The best order of 5 unequal ions in a linear harmonic trap

5 classical particles move on the x axis: 4 of kind A (charge q = 1, trap energy 0.5x² + 0.1x) and 1 of kind B (charge q = 2, trap energy x² − x). A pair at distance r adds qq′/r. Find the order in the ground state, and enclose its energy E₀.

Bounds, including the cost of other orders, are rounded outwards (lower ones down, upper ones up), and the closest rival's energy down and its slack up. Percentages come from the printed bounds.

In a fixed order each pair energy is convex in x′ − x, so it lies above its tangent at trial positions, a constant force qq′/r². The particles then decouple. With G the net force on one from the others and the linear term, minimizing kx²/2 − Gx, where k = q, gives E ≥ E_trial − Σ (kx − G)²/(2k) for that whole order. Take AAAAB at −2, −1.1, −0.3, 0.5, 1.7. For each later particle, a row gives the distance, the pair energy and the force on that particle.
A₁ | 0.9, 1.111, 1.235 | 1.7, 0.588, 0.346 | 2.5, 0.4, 0.16 | 3.7, 0.541, 0.146
A₂ | 0.8, 1.25, 1.563 | 1.6, 0.625, 0.391 | 2.8, 0.714, 0.255
A₃ | 0.8, 1.25, 1.563 | 2, 1, 0.5
A₄ | 1.2, 1.667, 1.389
particle | G | kx | slack
A₁ | −1.987 | −2 | 8.5×10⁻⁵
A₂ | −1.074 | −1.1 | 0.00034
A₃ | −0.254 | −0.3 | 0.0011
A₄ | 0.625 | 0.5 | 0.0078
B₅ | 3.29 | 3.4 | 0.0030
The rows' pair energies sum to 2.64 + 2.589 + 2.25 + 1.667, and the trap adds 3.675. The minimum for AAAAB is therefore in [12.808, 12.821].

trial for AAAAB | lower | upper | gap/E₀
equal spacing 0.9 from −2, matched to the equilibrium | 11.2 | 13.1 | 15%
equilibrium rounded to 0.1 | 12.808 | 12.821 | 0.10%
equilibrium rounded to 0.01 | 12.8165 | 12.8178 | 0.010%
equilibrium rounded to 0.001 | 12.817622 | 12.817641 | 0.00015%

The closest rival, AAABA, taken at −1.9, −1, −0.2, 0.9, 2, has the unbalanced forces −0.101, −0.093, 0.149, 0.009, −0.064, so it can't go below its energy less its slack, 13.521 − 0.023 = 13.498. Certifying all 5 orders at their equilibria, in interval arithmetic, took under 0.01 s.
rank | order | spacings | E, at least
1 | AAAAB | 0.90, 0.80, 0.80, 1.17 | 12.817638
2 | AAABA | 0.91, 0.83, 1.09, 1.09 | 13.518
3 | AABAA | 0.94, 1.11, 0.96, 0.87 | 14.31
4 | ABAAA | 1.24, 0.92, 0.76, 0.87 | 15.24
5 | BAAAA | 0.93, 0.72, 0.75, 0.86 | 16.37
The first equilibrium's energy is at most 12.817639. So 12.817638 ≤ E₀ ≤ 12.817639, and the ground state is AAAAB. Any other order costs at least 0.70 more, about 5.5% of E₀.